A particle in an octomino

· A · · ·
B C D E F
G · · H ·

A to H are unit squares. Bound the lowest eigenvalue λ of the continuum −∇² in the lettered region, with ψ = 0 on its walls. Which shared edges matter most to the lower bound?

Bounds are rounded outwards (lower ones down, upper ones up). Gaps, losses and percentages come from the printed bounds.

Enlarging the region lowers λ, so the enclosing 5×3 box gives λ ≥ π²(1/25 + 1/9) ≥ 1.491. Rounding it into a disc of the same area 8 also lowers it (Faber–Krahn), so λ ≥ 2.4048²π/8 ≥ 2.271. Along a wall-to-wall chord of length ℓ, the kinetic energy is at least π²/ℓ² per unit probability. Summed over the axis-parallel chords through a point, 1/ℓ² is 1/25 + 1/4 = 29/100 in B, C and E; 1/25 + 1 = 26/25 in D and F; 1/4 + 1 = 5/4 in A, G and H. So λ ≥ 29π²/100 ≥ 2.862.

The inscribed 5×1 rectangle BCDEF gives λ ≤ 26π²/25 ≤ 10.27. A better trial state mixes the normalized ground states of four rectangles, each extended by zero: u₁ on BCDEF (5×1, level 10.27), u₂ on AC (1×2, level 12.34), u₃ on BG (1×2, level 12.34) and u₄ on EH (1×2, level 12.34). Where they overlap, (∫uᵢuⱼ, ∫∇uᵢ·∇uⱼ) is (0.273, 0.785) for u₁u₂ and u₁u₄; (0.104, 0.300) for u₁u₃. These are rounded to the safe side, and ψ = 5u₁ + 2u₂ + u₃ + 2u₄ has ∫ψ² ≥ 45.96 and ∫|∇ψ|² ≤ 402.21, so λ ≤ 8.752.

Hersch's method gives each shared edge its own number p, and adds p∫ψ² over that edge to the energy on one side and −p∫ψ² on the other, which changes nothing in total. Each square then separates into intervals with these Robin coefficients at their ends (∞ at walls), and λ is at least the lowest square's level. The table gives each interval's two coefficients and its ground state, with rounded constants and coordinates measured within the square, and adds up the exact levels, each rounded down.

square | x ends: ground state | y ends: ground state | level ≥
A | (∞, ∞): sin(πx) | (−1.9, ∞): sinh(1.80(1−y)) | 9.86 − 3.24 = 6.62
B | (∞, −0.4): sin(1.26x) | (1.9, ∞): sin(2.27(1−y)) | 1.59 + 5.14 = 6.73
C | (0.4, 1.6): cos(1.23x − 0.31) | (∞, 1.9): sin(2.27y) | 1.51 + 5.14 = 6.65
D | (−1.6, −0.3): cosh(1.74(1−x) − 0.17) | (∞, ∞): sin(πy) | −3.05 + 9.86 = 6.81
E | (0.3, 1.9): sin(1.23(1−x) + 0.58) | (1.9, ∞): sin(2.27(1−y)) | 1.52 + 5.14 = 6.66
F | (−1.9, ∞): sinh(1.80(1−x)) | (∞, ∞): sin(πy) | −3.24 + 9.86 = 6.62
G | (∞, ∞): sin(πx) | (∞, −1.9): sinh(1.80y) | 9.86 − 3.24 = 6.62
H | (∞, ∞): sin(πx) | (∞, −1.9): sinh(1.80y) | 9.86 − 3.24 = 6.62

Hence λ ≥ 6.62, set by A, F, G and H. Subdividing tightens this. Each row below uses the optimal p on its grid for the lower bound, and Rayleigh–Ritz with piecewise biquadratic functions for the upper one. Graded parts grow as 1:3:5:… from both ends.

parts per side | numbers p | functions | lower | upper | gap/upper | time
1 | 7 | 15 | 6.68 | 7.91 | 16% | 6 ms
2 equal | 46 | 93 | 7.00 | 7.78 | 10% | 10 ms
4 equal | 220 | 441 | 7.32 | 7.70 | 4.9% | 30 ms
8 equal | 952 | 1905 | 7.50 | 7.68 | 2.3% | 90 ms
8 graded | 952 | 1905 | 7.578 | 7.658 | 1.0% | 90 ms
16 graded | 3952 | 7905 | 7.631 | 7.655 | 0.31% | 0.4 s

The certificate's 6.62 closes 78% of the gap between the chords' 2.862 and the upper bound 7.655.

The undivided squares give 6.686 with optimal p. Here one edge at a time is held at p = 0, a plain Neumann cut, and the others are re-optimized.

edge | size of its best p | λ ≥ | loss
A–C | 1.89 | 4.966 | 1.720
E–H | 1.89 | 5.528 | 1.158
B–G | 1.89 | 5.754 | 0.932
C–D | 1.64 | 5.915 | 0.771
E–F | 1.89 | 6.290 | 0.396
B–C | 0.42 | 6.309 | 0.377
D–E | 0.33 | 6.354 | 0.332